Stability against breakup of charges (−1, −1, −1, −1, +3) of masses (5, 5, 5, 3, 1) in a plane

Five point charges move in a continuous plane, with H = Σ pᵢ²/2mᵢ + Σᵢ<ⱼ qᵢqⱼ/rᵢⱼ and ħ = 1. Particles 1 to 5 have charges −1, −1, −1, −1, +3 and masses 5, 5, 5, 3, 1. E is the bottom of the spectrum, at zero total momentum. No exclusion principle is imposed, as if identical particles were bosons or all had different internal states. Labels such as 15 name groups of particles. Is there a bound state, and by how much?

All bounds are rounded outwards (lower ones down, upper ones up). Percentages come from the printed numbers and, except the first trial function's, are rounded down.

By the HVZ theorem the continuum starts at the lowest breakup into two fragments. A trial energy proves binding only against lower bounds on those. A fragment with no attraction counts as 0, and a pair with attraction −g/r and ν = 1/mᵢ + 1/mⱼ has −2g²/ν. Triples are bounded below by a verified local energy (Barta) or by their pairs, and quadruples by a splitting into triples. Upper bounds come from Gaussians or from their own breakups. Rounded outwards:
15, 25, 35: g = 3, ν = 1.2, energy −15
45: g = 3, ν = 4/3, energy −13.5
125, 135, 235: [−27.801, −27.675], at least 84% below its pair 15
145, 245, 345: [−25.921, −25.799], at least 71% below its pair 15
1235: [−37.965, −35.026]
1245, 1345, 2345: [−35.986, −33.364]

The breakups, up to symmetry, are:
fragments | their charges | energy
1235 + 4 | 0, −1 | [−37.965, −35.026]
1245 + 3 | 0, −1 | [−35.986, −33.364]
125 + 34 | +1, −2 | [−27.801, −27.675]
145 + 23 | +1, −2 | [−25.921, −25.799]
124 + 35 | −3, +2 | −15
123 + 45 | −3, +2 | −13.5
1234 + 5 | −4, +3 | 0
The threshold is in [−37.965, −35.026].

A first trial function is exp(−Σ aᵢⱼrᵢⱼ²), with a₁₅ = a₂₅ = a₃₅ = 5.7, a₄₅ = 0.054 and the rest zero. Its kinetic energy is Σaν ≈ (3 × 5.7 × 1.2 + 0.054 × 4/3) ≈ 20.6. Each ⟨1/r⟩ is √(2π/Ω), where Ω is the pair's resistance in a network of conductances aᵢⱼ: Ω₁₂ = Ω₁₃ = Ω₂₃ = 0.3509, Ω₁₄ = Ω₂₄ = Ω₃₄ = 18.69, Ω₁₅ = Ω₂₅ = Ω₃₅ = 0.1754, Ω₄₅ = 18.52. The potential energy is 3 × 4.232 + 3 × 0.5798 − 9 × 5.985 − 3 × 0.5825 ≈ −41.2. The total, about −20.6, is 46% short of −37.965.

Sums of such Gaussians, symmetrized and with every aᵢⱼ locally optimized as a random search adds terms, under a growing cap on their widths, give in ball arithmetic the upper bounds U. Margins are relative, and rounded down.
Gaussians | U | margin below −37.965 | below −35.026 (no proof) | seconds
1 | −29.7 | −21.8% | −15.3% | 0.05
4 | −34.5 | −9.13% | −1.51% | 0.2
12 | −35.8 | −5.71% | 2.20% | 0.7
35 | −36.150 | −4.79% | 3.20% | 1.8
100 | −36.203 | −4.65% | 3.36% | 6.5
300 | −36.209 | −4.63% | 3.37% | 36

The best U is 1.2 below the fragments' own upper bound, but two upper bounds prove nothing. Binding stays unproved until 1235 + 4 can be shown to lie above −36.209. A separate splitting of H into triples gives E ≥ −44.06, so the binding energy is at most 9.04.

In the last trial state (⟨1/r⟩ is rounded so as to raise the energy, and ⟨r⟩ is uncertified):
pairs | qᵢqⱼ | ⟨1/r⟩ | ⟨r⟩ | ⟨r⟩ of the pair alone
12, 13, 23 | +1 | 5.7511 | 0.277 | –
14, 24, 34 | +1 | 4.4081 | 0.378 | –
15, 25, 35 | −3 | 9.2265 | 0.218 | 0.200
45 | −3 | 6.6189 | 0.326 | 0.222